Order of two Bloch levels at Γ in a rectangular lattice with plane group p2gg

A particle in the infinite continuum has H = −∇² + V, with

V = −1.5 C₁ − 0.8 C₂
C₁ = sin 2x sin y
C₂ = sin x sin 2y

The coordinates are the phases bᵢ·r of the cell's reciprocal basis, so ∇² = ∂x² + 2∂y², with energies in units of ħ²b₁²/2m. Reciprocal vectors G = (h, j) have integer entries, and |G|² = h² + 2j².

At Bloch vector k = (0, 0), sector A is even under (x, y) → (−x + π, y + π), and odd under (−x, −y). Sector B is even under (−x, −y), and odd under (−x + π, y + π). Bound their lowest levels, E_A and E_B, and Δ = E_B − E_A.

Bounds are rounded outwards (lower ones down, upper ones up). Percentages, and bounds on Δ for this V, come from the printed numbers.

Term by term V ≥ −(1.5×1 + 0.8×1) = −2.3, and subdividing the cell proves V ≥ v = −1.82.

Sector A has symmetrized waves of kinetic energy 1, 3, 6, …, of which ten are needed.

function | kinetic energy t | mean square
f₁ = sin x | 1 | 1/2
f₂ = cos x sin y | 3 | 1/4
f₃ = sin 2x cos y | 6 | 1/4
f₄ = sin 2y | 8 | 1/2
f₅ = sin 3x | 9 | 1/2
f₆ = sin x cos 2y | 9 | 1/4
f₇ = cos 3x sin y | 11 | 1/4
f₈ = cos 2x sin 2y | 12 | 1/4
f₉ = sin 3x cos 2y | 17 | 1/4
f₁₀ = sin 2x cos 3y | 22 | 1/4

C₁f₁ = (1/2) f₂ − (1/2) f₇
C₂f₁ = (1/2) f₄ − (1/2) f₈
Vf₁ = −0.75 f₂ − 0.4 f₄ + 0.75 f₇ + 0.4 f₈
C₁f₂ = (1/4) f₁ + (1/4) f₅ − (1/4) f₆ − (1/4) f₉
C₂f₂ = (1/4) f₃ − (1/4) f₁₀
Vf₂ = −0.375 f₁ − 0.2 f₃ − 0.375 f₅ + 0.375 f₆ + 0.375 f₉ + 0.2 f₁₀

So f₁ has energy θ = 1, and squared couplings (after normalization) w₂ = 0.75²/2 = 0.28125, w₄ = 0.4² = 0.16, w₇ = 0.75²/2 = 0.28125 and w₈ = 0.4²/2 = 0.08. Orthogonal to f₁ and f₂, H ≥ t + v ≥ 6 − 1.82 = 4.18. So E = 0.795 is a lower bound if the Schur complement of H − E on f₁ and f₂ is nonnegative. Each other function lowers that by at most the product of its couplings over t + v − E, which leaves 1/2 × [[a, b], [b, c]], with
a = 0.205 − 0.16/5.385 − 0.28125/8.385 − 0.08/9.385 ≥ 0.1332
c = 1.1025 − 0.02/3.385 − 0.2109375/6.385 − 0.0703125/14.385 − 0.02/19.385 ≥ 1.0576
b = −0.375
As a > 0 and ac ≥ b², E_A ≥ 0.795. From above, f₁ + u f₂ has energy (1 − 0.75 u + 1.5 u²)/(1 + 0.5 u²), and u = 0.35 gives E_A ≤ 0.869.

Sector B starts at t = 1, 2, 3, …, of which eleven are needed.

function | t | mean square
g₁ = cos x | 1 | 1/2
g₂ = cos y | 2 | 1/2
g₃ = sin x sin y | 3 | 1/4
g₄ = cos 2x cos y | 6 | 1/4
g₅ = cos 3x | 9 | 1/2
g₆ = cos x cos 2y | 9 | 1/4
g₇ = sin 3x sin y | 11 | 1/4
g₈ = sin 2x sin 2y | 12 | 1/4
g₉ = cos 3x cos 2y | 17 | 1/4
g₁₀ = cos 3y | 18 | 1/2
g₁₁ = cos 2x cos 3y | 22 | 1/4

C₁g₁ = (1/2) g₃ + (1/2) g₇
C₂g₁ = (1/2) g₈
Vg₁ = −0.75 g₃ − 0.75 g₇ − 0.4 g₈
C₁g₃ = (1/4) g₁ − (1/4) g₅ − (1/4) g₆ + (1/4) g₉
C₂g₃ = (1/4) g₂ − (1/4) g₄ − (1/4) g₁₀ + (1/4) g₁₁
Vg₃ = −0.375 g₁ − 0.2 g₂ + 0.2 g₄ + 0.375 g₅ + 0.375 g₆ − 0.375 g₉ + 0.2 g₁₀ − 0.2 g₁₁

Here θ = 1, and w₃ = 0.75²/2 = 0.28125, w₇ = 0.75²/2 = 0.28125 and w₈ = 0.4²/2 = 0.08. Keeping g₁ and g₃, with E = 0.146 below 2 − 1.82:
a = 0.854 − 0.28125/9.034 − 0.08/10.034 ≥ 0.8148
c = 1.427 − 0.04/0.034 − 0.02/4.034 − 0.2109375/7.034 − 0.0703125/15.034 − 0.04/16.034 − 0.02/20.034 ≥ 0.2074
b = −0.375
As a > 0 and ac ≥ b², E_B ≥ 0.146. From above, g₁ + u g₃ has energy (1 − 0.75 u + 1.5 u²)/(1 + 0.5 u²), and u = 0.35 gives E_B ≤ 0.869.

So far −0.723 ≤ Δ ≤ 0.074, which leaves the order open. Now let P project on a sector's n functions of least kinetic energy, listed above or not. Ritz's upper bound ignores the rest. Schur's lower bound keeps the couplings to them, but lowers V to −1.82 among them. Aronszajn's lowers W = V + 1.82 ≥ 0 to WP(PWP)⁻¹PW, and also bounds the second level, which Temple's inequality needs.

sector | n | Ritz (upper) | Schur | Aronszajn | Temple | (upper − best lower)/splitting | time
A | 1 | 1.00 | 0.51 | 0.58 | −0.20 | 2732% | 4 ms
A | 3 | 0.868 | 0.794 | 0.799 | 0.619 | 449% | 3 ms
A | 7 | 0.8162 | 0.8073 | 0.8074 | 0.7755 | 57% | 3 ms
A | 16 | 0.808728 | 0.808687 | 0.808687 | 0.808174 | 0.27% | 4 ms
A | 36 | 0.80868927 | 0.80868926 | 0.80868926 | 0.80868915 | 6.5×10⁻⁵% | 6 ms
B | 1 | 1.00 | 0.17 | 0.17 | no bound | 5399% | 3 ms
B | 3 | 0.864 | 0.816 | 0.818 | 0.478 | 299% | 4 ms
B | 7 | 0.835 | 0.822 | 0.822 | 0.728 | 85% | 3 ms
B | 17 | 0.824092 | 0.824061 | 0.824062 | 0.823234 | 0.20% | 5 ms
B | 38 | 0.82406333 | 0.82406332 | 0.82406332 | 0.82406316 | 6.5×10⁻⁵% | 6 ms

Hence 0.01537405 ≤ Δ ≤ 0.01537407, and A is lower. Among all the levels at this k (uncertified), E_A is band 2 and E_B is band 3.

First-order perturbation theory gives Δ = 0, missing the splitting. Second order gives 1 − 0.28125/2 − 0.16/7 − 0.28125/10 − 0.08/11 ≈ 0.801120 for A, which is provably too low, by about 49% of |Δ|. For B it gives 1 − 0.28125/2 − 0.28125/10 − 0.08/11 ≈ 0.823977, which is provably too low, by about 0.56% of |Δ|.

By Hellmann–Feynman, ⟨C⟩ is a level's slope in that term's amplitude. Every term has mean 0 in f₁ and g₁. The means in the converged states are uncertified, and the last column is proved.

term | mean in state A | in state B | Δ without the term
C₁ | 0.21 | 0.21 | [0.0227, 0.0228]
C₂ | 0.07 | 0.04 | [−0.000001, 0.000001]